11 repelling beads joined by 10 springs into a star with arms of 1, 3, 3 and 3 springs

Classical beads a to k move in three dimensions. Each of the springs ab, bc, cd, de, df, di, fg, gh, ij, jk has the energy r²/2, and each of the 55 pairs of beads adds −ln r, r being their distance. Springs can cross. Enclose the lowest energy E₀.

Bounds are rounded outwards (lower ones down, upper ones up), the best c down, and energies in other dimensions up. Gaps come from the printed bounds.

For any w > 0, −ln r ≥ m(w) − wr²/2 with m = (1 + ln w)/2, and equality at w = 1/r². Giving each pair a weight w leaves Σ m(w) plus a quadratic form in the positions, with the matrix Ω = L − L(w), where L is the springs' graph Laplacian and L(w) that of the weights. So Ω ⪰ 0 proves E₀ ≥ Σ m(w).

Equal weights. The degrees are 1, 2, 2, 4, 1, 2, 2, 1, 2, 2, 1, and det(λ − L) = λ(λ³ − 5λ² + 6λ − 1)²(λ⁴ − 10λ³ + 31λ² − 34λ + 11). Its lowest nonzero root, 0.1981, must cover the eigenvalue 11w of L(w), so w = 0.018 (rounded down) and E₀ ≥ −82.98.

Paths. There are 10, 12, 12, 12, 6, 3 pairs at graph distances D = 1, 2, 3, 4, 5, 6. Try w = c/D². By Cauchy–Schwarz a pair's r² is at most D times the sum of r² along a shortest path, so it loads each spring there by c/D, shared equally among such paths. The loads, divided by c, are
cd df di: 1 + 4/2 + 6/3 + 7/4 + 4/5 + 2/6 = 7.8833
bc fg ij: 1 + 2/2 + 4/3 + 5/4 + 4/5 + 2/6 = 5.7167
de: 1 + 3/2 + 3/3 + 3/4 = 4.25
ab gh jk: 1 + 1/2 + 1/3 + 3/4 + 2/5 + 2/6 = 3.3167
Loads up to 1 keep Ω ⪰ 0, so c ≈ 0.127. The unrounded c gives m ≈ −0.5324, −1.2255, −1.6310, −1.9187, −2.1418, −2.3241 and E₀ ≥ −82.45. Testing Ω directly allows c = 0.1884, for −71.58.

Free weights. E is convex in the Gram matrix of the beads, so its minimum in 10 dimensions is easy to find, and its unrounded distances give the best w, here rounded down.
pairs | D | r | w | m
ab gh jk | 1 | 1.649 | 0.367 | −0.0012
bc fg ij | 1 | 2.401 | 0.173 | −0.3772
cd df di | 1 | 3.029 | 0.108 | −0.6128
de | 1 | 1.421 | 0.495 | 0.1484
ac fh ik | 2 | 4.050 | 0.0609 | −0.8993
bd dg dj | 2 | 5.430 | 0.0339 | −1.1922
ce ef ei | 2 | 3.471 | 0.0829 | −0.7451
cf ci fi | 2 | 5.221 | 0.0366 | −1.1539
ad dh dk | 3 | 7.079 | 0.0199 | −1.4585
be eg ej | 3 | 5.736 | 0.0303 | −1.2483
bf bi cg cj fj gi | 3 | 7.394 | 0.0182 | −1.5032
ae eh ek | 4 | 7.341 | 0.0185 | −1.4950
af ai ch ck fk hi | 4 | 8.954 | 0.0124 | −1.6950
bg bj gj | 4 | 9.366 | 0.0113 | −1.7415
ag aj bh bk gk hj | 5 | 10.822 | 0.00853 | −1.8821
ah ak hk | 6 | 12.214 | 0.0067 | −2.0028
Ω has the diagonal 0.478, 1.32, 1.441, 3.02, 0.11, 1.441, 1.32, 0.478, 1.441, 1.32, 0.478, and exact elimination finds only the positive pivots 0.478, 0.482, 0.278, 0.699, 0.003, 0.804, 0.700, 0.002, 0.205, 0.03. So E₀ ≥ −69.117. Weights of 14 digits (<0.01 s) give −69.024822, and with the best of 150 descents in 3D,
−69.024822 ≤ E₀ ≤ −69.024821.

Relative to the spring energy, which the virial theorem fixes at 27.5, the gap is 51% with equal weights, 49% with paths, 9.3% with the best c and under 0.0001% with free weights. The relaxed optimum spans 3 dimensions (numerically), with Σx² = 132, 132, 3.45 along its principal axes. The best energies found in 1D (−58.0150) and in 2D (−68.7514) obey the same bound.